A moment bootstrap for the extended Hubbard model of polydendralene

An infinite chain of C2H2 units is modelled by one π orbital on each of the sites A, B (carbon). Each cell's bonds, with the far end's cell offset in brackets, are of two types:
  α: A–B, with t = 2.6
  β: A–A(1), with t = 2.2
Coordination numbers are 3 for A, and 1 for B.

  H = Σ_bonds [−t T_ij + V q_i q_j] + Σ_sites (U/2) q_i²,

with T_ij = Σ_σ (c†_iσ c_jσ + h.c.) and q_i = n_i − 1. Here V = 2 and U = 6. Energies are in eV. There is n = 1 electron per site, and e is the ground-state energy per site. Which families of operators raise the lower bound on e most?

Bounds on e are rounded outwards (lower ones down, upper ones up). Gaps and percentages come from the rounded bounds.

For any operators O_a, the matrix ⟨O_a† O_b⟩ is positive semidefinite. The expectation values (moments) of a ground state averaged over the symmetries of H, particle–hole included, obey this. So the least energy of all symmetric moments that do, and that have the given density, is a lower bound, which a sum of squares certifies. Sites are named by position, so B1 is site B of cell 1. The equations of motion
  [c↑(A1), H] = −2.2 [c↑(A0) + c↑(A2)] + 6(n↓(A1) − ½) c↑(A1) − 2.6 c↑(B1) + 2 [q(A0) + q(B1) + q(A2)] c↑(A1),
  [c↑(B0), H] = −2.6 c↑(A0) + 6(n↓(B0) − ½) c↑(B0) + 2 q(A0) c↑(B0)
suggest which O to try.

Positive density matrices on single bonds, kept throughout, give e ≥ −4.32598. At that optimum the amplitudes g = ⟨c†_i↑ c_j↑⟩ around site A have Σg² = 3 × 0.4973² ≈ 0.742, above Pauli's limit ⟨n↑⟩(1 − ⟨n↑⟩) = 0.500 × 0.500 ≈ 0.250. Operators are taken from windows: those of radius 0 to 3, counted in bonds, around the sites A0 A1 hold 2, 6, 10 and 14 sites. Taking as O every c_i and c†_i in the largest window gives −2.79026. That optimum has Σg² = 0.401² + 2 × 0.206² ≈ 0.246. The site is empty, spin up, spin down or doubly occupied with probabilities 0.101, 0.399, 0.399 and 0.101, for which Cauchy–Schwarz allows 0.399(√0.101 + √0.101)² ≈ 0.161, so no state has these moments. Adding b_iσ = (2n_i,−σ − 1)c_iσ gives −2.57111. With windows of radius 0, 1, 2 and 3 this bound is −4.32598, −2.58829, −2.57198 and −2.57111.

Upper bounds come from trial states. Uncorrelated sites, filled at random so as to minimize just the on-site terms, have energy 0. A Hartree–Fock state with no appreciable local spins and about equal densities on equivalent sites gives e ≤ −1.96088. Matrix-product states of bond dimension 16, 40 and 100 give e ≤ −2.13525, −2.13770 and −2.13772. A gap is the distance from a lower bound to −2.13772, relative to the energy 2.13772 gained over the uncorrelated sites.

Each round now tries every remaining family and keeps the best. One-site operators fill the window of radius 3, and the others that of radius 2, which has 9 bonds. Here a pair i, j is a bond; a triple i, j, k is any three connected sites; l is two bonds from i; ñ_i = n_i − 1; S is the spin. Adjoints and all spin components are included. The 4-site ρ is the density matrix of the sites A0 B0 A1 B1. A ground state also has ⟨[H, O]⟩ = 0, which is tried for number-conserving O of low degree whose equation needs no new moments. Each entry is the rise of the rounded lower bound, in percent of the distance 0.43339 from −2.57111 to the upper bound, and 0 stands for anything under 0.05.
family | new moments at first | round 1 | round 2 | round 3 | round 4 | round 5 | round 6
{n_i, n_i², S_i, c†_i c_j} | 112 | 72.8 | 2.3 | 2.8 | 1.5 | 1.0 | kept
{c_i c_i, c_i c_j} | 39 | 0 | 0 | 0 | 0.1 | 0 | 0
ñ_i c_j | 58 | 80.8 | kept | kept | kept | kept | kept
S_i c_j | 74 | 35.5 | 8.8 | kept | kept | kept | kept
c†_i c_j c_j | 57 | 6.4 | 7.3 | 4.3 | kept | kept | kept
S_i S_j | 31 | 0 | 0 | 0 | 0 | 0 | 0
{c†_i b_j, b†_i b_j} | 171 | 0.2 | 0 | 0 | 0 | 0 | 0.2
S_i b_j | 74 | 28.7 | 5.1 | 2.8 | 0.7 | 0.4 | 0.2
ñ_i b_j | 58 | 37.8 | 7.1 | 3.6 | 0.9 | 0.4 | 0.1
c_i c_j c_k | 72 | 0 | 0 | 0 | 0 | 0 | 0
S_i c_l | 141 | 1.7 | 4.4 | 1.6 | 1.2 | 0.5 | 0.2
4-site ρ | 264 | 49.4 | 5.1 | 3.7 | 2.0 | kept | kept
⟨[H, O]⟩ = 0 | 0 | no equations | 0.1 | 0.4 | 0.4 | 0.1 | 0
Once ñ_i c_j is in, the gain from S_i c_l grows from 1.7% to 4.4%. Most of what {n_i, n_i², S_i, c†_i c_j} offered in round 1 is also supplied by ñ_i c_j. Most of what 4-site ρ offered in round 1 is also supplied by ñ_i c_j.

In the ladder each row adds to those above it. The last columns are some uncertified means at one optimum. Sums and limits use their unrounded values.
added | moments | largest matrix | seconds for this solve alone | lower bound | gap | q_i² on A | q_i² on B | T_ij on α | T_ij on β | q_i q_j on β | Σg² | its Cauchy–Schwarz limit
bonds only | 14 | 4 | <0.1 | −4.32598 | 102% | 0.448 | 0.448 | 1.989 | 1.989 | −0.448 | 0.742 | 0.247
c_i | 23 | 14 | <0.1 | −2.79026 | 31% | 0.202 | 0.202 | 1.605 | 0.823 | −0.202 | 0.246 | 0.161
b_i | 43 | 28 | <0.1 | −2.57111 | 20% | 0.419 | 0.368 | 1.690 | 0.698 | −0.419 | 0.239 | 0.243
ñ_i c_j | 101 | 46 | 0.1 | −2.22073 | 3.9% | 0.378 | 0.275 | 1.582 | 0.676 | −0.143 | 0.214 | 0.235
S_i c_j | 199 | 64 | 0.2 | −2.18253 | 2.1% | 0.385 | 0.302 | 1.626 | 0.644 | −0.126 | 0.217 | 0.237
c†_i c_j c_j | 305 | 82 | 0.4 | −2.16374 | 1.2% | 0.384 | 0.308 | 1.639 | 0.637 | −0.105 | 0.219 | 0.237
4-site ρ | 531 | 82 | 1 | −2.15516 | 0.82% | 0.383 | 0.311 | 1.646 | 0.634 | −0.095 | 0.220 | 0.236
{n_i, n_i², S_i, c†_i c_j} | 622 | 82 | 2 | −2.15089 | 0.62% | 0.380 | 0.313 | 1.648 | 0.635 | −0.083 | 0.220 | 0.236
S_i c_l | 866 | 106 | 3 | −2.14990 | 0.57% | 0.381 | 0.314 | 1.651 | 0.632 | −0.084 | 0.220 | 0.236
all the others at once | 1648 | 142 | 9 | −2.14670 | 0.42% | 0.382 | 0.316 | 1.658 | 0.625 | −0.082 | 0.221 | 0.236
A spin with three neighbours has Σ_j S_i·S_j ≥ −1.25. In the row 'ñ_i c_j', site A holds a spin with probability 0.622, which allows −0.778, yet the sum is −0.843. The later rows respect this to 0.01 at that site.

From the bound −2.14990 after round 6, leaving out c_i costs 0.05197; ñ_i c_j costs 0.03424; b_i costs 0.01171; S_i c_j costs 0.01073; c†_i c_j c_j costs 0.00618; 4-site ρ costs 0.00494; {n_i, n_i², S_i, c†_i c_j} costs 0.00312; S_i c_l costs 0.00099.

The gap 0.00898 of the best bound splits among the terms of H by the difference of their uncertified means:
term | coefficient per site | mean in the bound | in the best trial state | part of the gap
q_i² on A | 1.5 | 0.38169 | 0.38026 | −0.0021
q_i² on B | 1.5 | 0.31615 | 0.32559 | 0.0142
T_ij on α bonds | −1.3 | 1.65766 | 1.68163 | −0.0312
q_i q_j on α bonds | 1 | −0.26867 | −0.27431 | −0.0056
T_ij on β bonds | −1.1 | 0.62498 | 0.60313 | 0.0240
q_i q_j on β bonds | 1 | −0.08235 | −0.07263 | 0.0097

Result: −2.14670 ≤ e ≤ −2.13772 eV, a gap of 0.42%. The best mean-field energy found, −1.96088, is too high by 0.17684 to 0.18582.